Pairing of 6 active neutrons in orbits of a spherical Nilsson potential: quasi-spin bounds

Above a frozen core, the model keeps five levels (1p1/2, 0g9/2, 1d5/2, 0g7/2, 2s1/2) at ε = 0, 3, 6.3, 7.3, 8.3 MeV, with room for Ω = 1, 5, 3, 4, 1 time-reversed pairs. All 6 neutrons are paired (seniority 0). With p_j pairs in level j, and S₊ = Σ S_j₊ creating a pair in any state,
H = 6 p₂ + 12.6 p₃ + 14.6 p₄ + 16.6 p₅ − G S₊S₋, G = 1.5 MeV.
Bound the lowest energy E in this sector.

Bounds are rounded outwards (lower ones down, upper ones up), and the terms that go into them to the safe side. Gaps come from the printed numbers, unless stated otherwise.

The levels are quasi-spins 1/2, 5/2, 3/2, 2, 1/2, with S_j₊S_j₋ = p_j(Ω_j − p_j + 1). The Fermi sea p = (1, 2, 0, 0, 0) gives E ≤ 12 − 1.5·(1·1 + 2·4) = −1.5. The total quasi-spin is ≤ 7, so its Casimir gives S₊S₋ ≤ 3·12 = 36 and E ≥ 12 − 1.5·36 = −42. The state φ that attains 36 fills each level to 3/14, and has energy (3/14)·142.8 − 54 ≤ −23.40.

Pair vibrations (RPA). Close the lowest level, with one pair and energy 0. Let b = S_j₋/√Ω_j above and S_j₊/√Ω_j below. Then b†b is at most the number of excitations and [b, b†] ≤ 1, so Bogoliubov's sum of squares for true bosons, if stable, still bounds H from below. Give the bosons the coupling 0.37, and bound the other 1.13 of G by the Casimir. The modes solve
1/z + 5/(6 − z) + 3/(12.6 − z) + 4/(14.6 − z) + 1/(16.6 − z) = 1/0.37.
At z = 2.943 the left side is at most 0.3398 + 1.6356 + 0.3107 + 0.3432 + 0.0733 < 1/0.37, so this chemical potential is stable, and the root below that is ≤ 0.901. Its shift from the closed level gives the zero-point energy, and the two extra pairs count at the chemical potential, so E ≥ 0 + 2·2.943 − (0.901 − 0) − 1.13·36 ≥ −35.70.

Cauchy–Schwarz. With weights w = 0.146, 0.36, 0.197, 0.241, 0.056 of sum 1, S₊S₋ ≤ Σ S_j₊S_j₋/w_j, so H ≥ Σ f_j(p_j) with convex f_j:
f₁ = −(1.5/0.146) p(2 − p), increments −10.27
f₂ = 6 p − (1.5/0.36) p(6 − p), increments −14.83, −6.50, 1.83, 10.17, 18.50
f₃ = 12.6 p − (1.5/0.197) p(4 − p), increments −10.24, 4.99, 20.21
f₄ = 14.6 p − (1.5/0.241) p(5 − p), increments −10.30, 2.15, 14.60, 27.05
f₅ = 16.6 p − (1.5/0.056) p(2 − p), increments −10.19
The 3 smallest increments end at −10.27 (next: −10.24) and give p = (1, 1, 0, 1, 0), so E ≥ −10.274 − 14.834 + 0 − 10.297 + 0 ≥ −35.41.

Two-level pieces. Write H as a sum of four pieces, each with one step of the spectrum and a share of G, so that E is at least the sum of their minima. With q pairs above level k, a piece is tridiagonal in q, for two quasi-spins that Perron–Frobenius makes maximal.
k | piece | quasi-spins | q | lowest ≥
1 | 6 q − 0.495 S₊S₋ | 1/2, 13/2 | 2 to 3 | −2.376
2 | 6.6 q − 0.795 S₊S₋ | 3, 4 | 0 to 3 | −19.785
3 | 2 q − 0.195 S₊S₋ | 9/2, 5/2 | 0 to 3 | −5.588
4 | 2 q − 0.015 S₊S₋ | 13/2, 1/2 | 0 to 1 | −0.499
Piece 1 has diagonal (−0.375, 1.665) and off-diagonal −0.495·(√33). Shifted by 2.376, its pivots are 2.00, 0.00011 > 0.
Piece 2 has diagonal (−9.54, −7.71, −2.7, 5.49) and off-diagonal −0.795·(√96, √140, √108). Shifted by 19.785, its pivots are 10.2, 6.15, 2.70, 0.028 > 0.
Piece 4 has diagonal (−0.495, 1.625) and off-diagonal −0.015·(√33). Shifted by 0.499, its pivots are 0.00400, 0.27 > 0.
Summing all four, E ≥ −28.25.

Barta. No off-diagonal element of H is positive, so E is at least the least local energy Hψ/ψ of any ψ > 0. With the amplitude Π x_j^p_j on each placement of the 3 pairs, Hψ/ψ = Σ 2ε_j p_j − G[3 + (Σ p_j/x_j)(Σ (Ω_j − p_j) x_j)]. For x = 1, 0.689, 0.504, 0.466, 0.433, the five lowest of the 25 fillings p and the highest are
(0, 0, 0, 2, 1): 45.8 − 1.5·(3 + 6.60132·6.889) ≥ −26.915
(0, 3, 0, 0, 0): 18 − 1.5·(3 + 4.35414·6.187) ≥ −26.909
(0, 0, 0, 3, 0): 43.8 − 1.5·(3 + 6.43777·6.856) ≥ −26.907
(1, 2, 0, 0, 0): 12 − 1.5·(3 + 3.90276·5.876) ≥ −26.899
(0, 0, 3, 0, 0): 37.8 − 1.5·(3 + 5.95239·6.742) ≥ −26.897
(1, 0, 0, 1, 1): 31.2 − 1.5·(3 + 5.4554·6.355) ≥ −25.304
So E ≥ −26.915.

The projected BCS state (S₁₊ + 0.71 S₂₊ + 0.51 S₃₊ + 0.47 S₄₊ + 0.44 S₅₊)³|0⟩/3! has a squared norm of about 19.2, the t³ coefficient of (1 + t) (1 + 0.5041 t)⁵ (1 + 0.2601 t)³ (1 + 0.2209 t)⁴ (1 + 0.1936 t). It has ⟨p⟩ ≈ 0.454, 1.40, 0.478, 0.550, 0.122 and, from unrounded values, Σ 2ε_j⟨p_j⟩ ≤ 24.45199 and ⟨S₊S₋⟩ ≥ 33.902013, so E ≤ 24.45199 − 1.5·33.902013 ≤ −26.4010. Barta's least and greatest local energies Hψ/ψ for a converged ψ > 0 (25 components, 20 ms) give −26.4040 ≤ E ≤ −26.4039, with ⟨p⟩ ≈ 0.454, 1.39, 0.483, 0.553, 0.120. That upper bound is a gain of 24.9039 MeV on the sea, of which this projected state misses 0.012%.

The column G = 1.5 gives the gap from each lower bound above to −26.4039, as a share of that gain. The other two use their own gains, and retuned, unrounded bounds.
method | G = 0.375 | G = 1.5 | G = 6 | time
Casimir | 452% | 63% | 12% | <1 ms
bosons | 109% | 37% | 8.0% | 0.1 s
Cauchy–Schwarz | 142% | 36% | 24% | 60 ms
two-level pieces | 96% | 7.4% | 0.35% | 70 ms
Barta | 38% | 2.1% | 0.083% | 20 ms